Lower bounds from smaller clusters, for charges (−1, −2, +2, −2, +3) of masses (2, 2, 1.5, 1.5, 1) in a plane

Five point charges move in a continuous plane, with H = Σ pᵢ²/2mᵢ + Σᵢ<ⱼ qᵢqⱼ/rᵢⱼ and ħ = 1. Particles 1 to 5 have charges −1, −2, +2, −2, +3 and masses 2, 2, 1.5, 1.5, 1. E is the bottom of the spectrum, at zero total momentum. Labels such as 13 name groups of particles. Bound E by splitting H.

Bounds are rounded outwards (lower ones down, upper ones up), with each ν in the sums over pairs rounded down. Gaps, and percentages of them, come from the printed numbers.

If H is split into pieces, E is at least the sum of their ground energies. An attraction −g/r with kinetic energy νk²/2, where the momentum k is conjugate to the separation, has the ground energy −2g²/ν. An isolated pair has ν = 1/mᵢ + 1/mⱼ:
attracting pairs | g | ν | energy alone
13 | 2 | 7/6 | −48/7
15 | 3 | 1.5 | −12
23 | 4 | 7/6 | −192/7
25 | 6 | 1.5 | −48
34 | 4 | 4/3 | −24
45 | 6 | 5/3 | −43.2

Drop the repulsions (12, 14, 24, 35) and divide each particle's kinetic energy equally among its attractions. Rounded down, the pairs get ν₁₃ = ν₂₃ = 0.4722; ν₁₅ = ν₂₅ = 7/12; ν₃₄ = 5/9; ν₄₅ = 2/3, so E ≥ −2[4/0.4722 + 9/(7/12) + 16/0.4722 + 36/(7/12) + 16/(5/9) + 36/(2/3)] ≥ −404.60. Better, particle 1 gives 0.39 to 13 and 0.61 to 15; 2 gives 0.42 to 23 and 0.58 to 25; 3 gives 0.11 to 13, 0.48 to 23 and 0.41 to 34; 4 gives 0.39 to 34 and 0.61 to 45; 5 gives 0.09 to 15, 0.51 to 25 and 0.4 to 45. Then ν₁₃ = 0.2683; ν₁₅ = 0.395; ν₂₃ = 0.53; ν₂₅ = 0.8; ν₃₄ = 8/15; ν₄₅ = 0.8066, and E ≥ −2[4/0.2683 + 9/0.395 + 16/0.53 + 36/0.8 + 16/(8/15) + 36/0.8066] ≥ −375.03.

At zero total momentum p₁ can be eliminated, and any combination Σcₙpₙ with cⱼ − cᵢ = 1 (and c₁ = 0) is conjugate to the separation of i and j. A semidefinite program picks
k₁₃ = 0.671p₂ + p₃ + 0.674p₄ + 0.603p₅, ν₁₃ = 0.487
k₁₅ = 0.692p₂ + 0.602p₃ + 0.695p₄ + p₅, ν₁₅ = 0.731
k₂₃ = −0.477p₂ + 0.523p₃ + 0.019p₄ − 0.143p₅, ν₂₃ = 0.772
k₂₅ = −0.474p₂ − 0.116p₃ + 0.057p₄ + 0.526p₅, ν₂₅ = 1.12
k₃₄ = −0.013p₂ − 0.46p₃ + 0.54p₄ + 0.131p₅, ν₃₄ = 0.819
k₄₅ = 0.045p₂ − 0.107p₃ − 0.541p₄ + 0.459p₅, ν₄₅ = 1.192
To three decimals, Σνk² is 0.999p₂² + 1.165p₃² + 1.166p₄² + 1.499p₅² + 0.999p₂·p₃ + p₂·p₄ + 0.999p₂·p₅ + p₃·p₄ + p₃·p₅ + 0.999p₄·p₅, and twice the kinetic energy is p₂² + 1.167p₃² + 1.167p₄² + 1.5p₅² + p₂·p₃ + p₂·p₄ + p₂·p₅ + p₃·p₄ + p₃·p₅ + p₄·p₅. Unrounded, the latter minus the former is positive semidefinite. So E ≥ −2[4/0.487 + 9/0.731 + 16/0.772 + 36/1.12 + 16/0.819 + 36/1.192] ≥ −246.27.

A triple can also keep part of a repulsion. Each takes a positive part of the kinetic form, which fixes its three ν (rounded here, with their shares of the isolated values; the rest of each is spent in triples that lack that pair). Its energy is at least inf (hφ)/φ for its Hamiltonian h and any φ > 0 (Barta). Here log φ is a polynomial of 255 terms in compactified distances, and Bernstein expansions verify the infimum. With optimized shares:
135: potential −0.08/r₁₃ − 0.09/r₁₅ + 0.06/r₃₅, with ν₁₃ = 0.03350 (2.9%), ν₁₅ = 0.03773 (2.5%), ν₃₅ = 0.00332 (0.20%). Its pair 15 alone would have −0.429, and the triple is above −0.631, by a smaller φ of 107 terms.
235: potential −2.84/r₂₃ − 2.4/r₂₅ + 3.24/r₃₅, with ν₂₃ = 0.6808 (58%), ν₂₅ = 0.5311 (35%), ν₃₅ = 0.1496 (9.0%). Its pair 23 alone would have −23.69, and the triple is above −24.238.
123: potential −0.86/r₁₃ − 0.48/r₂₃ + 0.68/r₁₂, with ν₁₃ = 0.2955 (25%), ν₂₃ = 0.1305 (11%), ν₁₂ = 0.0599 (6.0%). Its pair 13 alone would have −5.006, and the triple is above −5.145.
134: potential −1.06/r₁₃ − 0.64/r₃₄ + 0.92/r₁₄, with ν₁₃ = 0.3627 (31%), ν₃₄ = 0.1758 (13%), ν₁₄ = 0.0722 (6.2%). Its pair 13 alone would have −6.196, and the triple is above −6.296.
234: potential −0.68/r₂₃ − 0.76/r₃₄ + 0.72/r₂₄, with ν₂₃ = 0.1897 (16%), ν₃₄ = 0.2271 (17%), ν₂₄ = 0.0253 (2.2%). Its pair 34 alone would have −5.087, and the triple is above −6.320, by a smaller φ of 107 terms.
345: potential −2.6/r₃₄ − 2.16/r₄₅ + 2.7/r₃₅, with ν₃₄ = 0.7181 (54%), ν₄₅ = 0.5542 (33%), ν₃₅ = 0.1146 (6.9%). Its pair 34 alone would have −18.83, and the triple is above −20.719, by a smaller φ of 107 terms.
125: potential −1.65/r₁₅ − 0.9/r₂₅ + 1.32/r₁₂, with ν₁₅ = 0.5440 (36%), ν₂₅ = 0.2218 (15%), ν₁₂ = 0.1313 (13%). Its pair 15 alone would have −10.01, and the triple is above −10.210.
145: potential −1.26/r₁₅ − 0.72/r₄₅ + 1.08/r₁₄, with ν₁₅ = 0.4210 (28%), ν₄₅ = 0.1787 (11%), ν₁₄ = 0.0927 (7.9%). Its pair 15 alone would have −7.542, and the triple is above −7.660.
245: potential −2.7/r₂₅ − 3.12/r₄₅ + 3.28/r₂₄, with ν₂₅ = 0.6494 (43%), ν₄₅ = 0.8047 (48%), ν₂₄ = 0.1230 (11%). Its pair 45 alone would have −24.19, and the triple is above −26.869.
So E ≥ −0.631 − 24.238 − 5.145 − 6.296 − 6.320 − 20.719 − 10.210 − 7.660 − 26.869 ≥ −108.09.

From above, 300 correlated Gaussians give E ≤ −83.45, in ball arithmetic. Relative to that energy:
pieces | E ≥ | gap | seconds
pairs, equal shares | −404.60 | 385% | –
pairs, tuned shares | −375.03 | 349% | –
pairs, mixed momenta | −246.27 | 195% | 0.06
triples | −108.09 | 30% | 720
Thus −108.09 ≤ E ≤ −83.45, from the row for triples. Triples close 85% of the gap that pairs leave.

The rest is uncertified. The triples' own trial energies add up to −106.00, so up to about 8.5% of their gap comes from bounding them, and the rest from the splitting. With the repulsions dropped, the best triples would give about −236. In the Gaussian state the repulsion is 9.44 (12), 9.08 (14), 26.9 (24) and 34.8 (35), or 49% of the pairs' gap of 162.82. Each triple's mean in that state exceeds its bound. The last column is the loss, relative to |E|, of the best splitting without that triple and its copies.
triple | mean | excess, over all copies | loss without it
135 | −0.357 | 0.274 | under 0.5%
235 | −20.062 | 4.176 | 11%
123 | −3.340 | 1.805 | under 0.5%
134 | −3.997 | 2.299 | 0.55%
234 | −4.380 | 1.940 | 0.66%
345 | −16.485 | 4.234 | 8.4%
125 | −7.410 | 2.800 | 1.6%
145 | −5.214 | 2.446 | 0.91%
245 | −22.210 | 4.659 | 19%

The relaxations' optimal ⟨1/r⟩, beside the Gaussian state's:
pairs | coupling | pairs' optimum | triples' optimum | Gaussians
12 | +2 | dropped | 4.4 | 4.72
13 | −2 | 16.4 | 8.8 | 5.55
14 | +2 | dropped | 4.1 | 4.54
15 | −3 | 16.4 | 8.9 | 5.65
23 | −4 | 20.7 | 12 | 9.64
24 | +4 | dropped | 5.1 | 6.73
25 | −6 | 21.4 | 12 | 12.8
34 | −4 | 19.5 | 11 | 9.20
35 | +6 | dropped | 4.6 | 5.80
45 | −6 | 20.1 | 12 | 11.2